(s + d)⊗h pseudo-Jahn–Teller model with anharmonicity: sixth level of a sector

A level |s⟩ (σz = −1) and five degenerate levels |i⟩ (σz = +1) are mixed by five degenerate vibrations aᵢ. Their number of quanta, N = Σaᵢ†aᵢ, has no cut-off, and in units of one quantum
H = N + σz + 0.05N(N − 1) + Σᵢ(|s⟩⟨i| + |i⟩⟨s|)(aᵢ + aᵢ†).
Enclose the sixth-lowest eigenvalue E among the states that H connects to |s⟩ with no quanta.

Bounds are rounded outwards (lower ones down, upper ones up). Gaps come from the printed numbers.

Rotations and reflections leave one state for each N: (Σaᵢ†²)ʲ on the starting state for N = 2j, and Σaᵢ†|i⟩⟨s| on that for N = 2j+1. Raising an |s⟩ state gives Σaᵢaᵢ† = N + 5 as the squared norm, and lowering it gives N. In this chain d(n) = ⟨n|H|n⟩ and β(n) = ⟨n−1|H|n⟩², counting sites from 0.
d(2j) = 2j − 1 + 0.05(2j)(2j−1) = 0.2j² + 1.9j − 1, β(2j) = 2j.
d(2j+1) = (2j+1) + 1 + 0.05(2j+1)(2j) = 0.2j² + 2.1j + 2, β(2j+1) = 2j+5.
Thus d = −1, 2, 1.1, 4.3, 3.6, 7, 6.5, 10.1, … and β = 0, 5, 2, 7, 4, 9, 6, 11, ….

For any weight q > 0, a link can lower the energy by at most qψ(n)² + (β/q)ψ(n−1)², by a completed square. So H ≥ diag R, with R(n) = d(n) − q(n) − β(n+1)/q(n+1) and q(0) = 0. For the tail, q(2j) = 0.32(2j) and q(2j+1) = 0.32(2j+5) give
R(2j) = 0.2j² + 1.9j − 1 − 0.32(2j) − 3.125 = 0.2j² + 1.26j − 4.125,
R(2j+1) = 0.2j² + 2.1j + 2 − 0.32(2j+5) − 3.125 = 0.2j² + 1.46j − 2.725.
Beyond site 13, R(n) ≥ R(14) = 14.495 ≥ x = 6.05, so there the pivots of H − x, eliminated inwards by p(n) = d(n) − x − β(n+1)/p(n+1), are at least q(n). From q(14) = 4.48, rounding down:
p(13): 15.75 − 14/4.48 → 12.625
p(12): 11.55 − 17/12.625 → 10.203
p(11): 11.45 − 12/10.203 → 10.273
p(10): 7.45 − 15/10.273 → 5.989
p(9): 7.55 − 10/5.989 → 5.88
p(8): 3.75 − 13/5.88 → 1.539
p(7): 4.05 − 8/1.539 → −1.149
p(6): 0.45 + 11/1.149 → 10.023
p(5): 0.95 − 6/10.023 → 0.351
p(4): −2.45 − 9/0.351 → −28.092
p(3): −1.75 + 4/28.092 → −1.608
p(2): −4.95 + 7/1.608 → −0.597
p(1): −4.05 + 2/0.597 → −0.7
p(0): −7.05 + 5/0.7 → 0.092
With five negative pivots, Sylvester's law of inertia allows at most five levels below x, so E ≥ 6.05.

Cutting the chain after site 13 can only raise each level (Ritz). At x = 6.052, rounding up:
p(13): 15.748 → 15.748
p(12): 11.548 − 17/15.748 → 10.469
p(11): 11.448 − 12/10.469 → 10.302
p(10): 7.448 − 15/10.302 → 5.992
p(9): 7.548 − 10/5.992 → 5.88
p(8): 3.748 − 13/5.88 → 1.538
p(7): 4.048 − 8/1.538 → −1.153
p(6): 0.448 + 11/1.153 → 9.989
p(5): 0.948 − 6/9.989 → 0.348
p(4): −2.452 − 9/0.348 → −28.314
p(3): −1.752 + 4/28.314 → −1.61
p(2): −4.952 + 7/1.61 → −0.604
p(1): −4.052 + 2/0.604 → −0.74
p(0): −7.052 + 5/0.74 → −0.295
Six are negative, so E < 6.052.

Likewise, with more digits and enough sites to converge, for levels 1 to 7:
level | uncoupled | lower | upper
1 | −1 | −2.4092 | −2.4091
2 | 1.1 | −0.8063 | −0.8062
3 | 2 | 1.1842 | 1.1843
4 | 3.6 | 3.2700 | 3.2701
5 | 4.3 | 3.8310 | 3.8311
6 | 6.5 | 6.0506 | 6.0507
7 | 7 | 6.8506 | 6.8507
Levels 4 and 5 stay at least 0.560 apart.

Levels 5 to 7 have the mean spacing D ≈ 1.51. Each row is a separate certificate, whose pivots keep more digits than the worked ones.
last site kept | lower (pivots) | upper (chain cut there) | gap/D | time
5 | 1.45 (tail) | 9.05 | 5.0 | 4 ms
6 | 3.45 (tail) | 6.78 | 2.2 | 4 ms
8 | 5.75 | 6.29 | 0.36 | 4 ms
11 | 6.042 | 6.054 | 0.0079 | 4 ms
13 | 6.050540 | 6.050635 | 6.3e-5 | 4 ms
16 | 6.050611094 | 6.050611106 | 7.9e-9 | 5 ms
(tail): set by the least R further out.

The uncertified eigenvector's largest weights are 34% on site 3, 21% on site 8 and 13% on site 5, with ⟨N⟩ ≈ 5.06 and ⟨σz⟩ ≈ 0.261.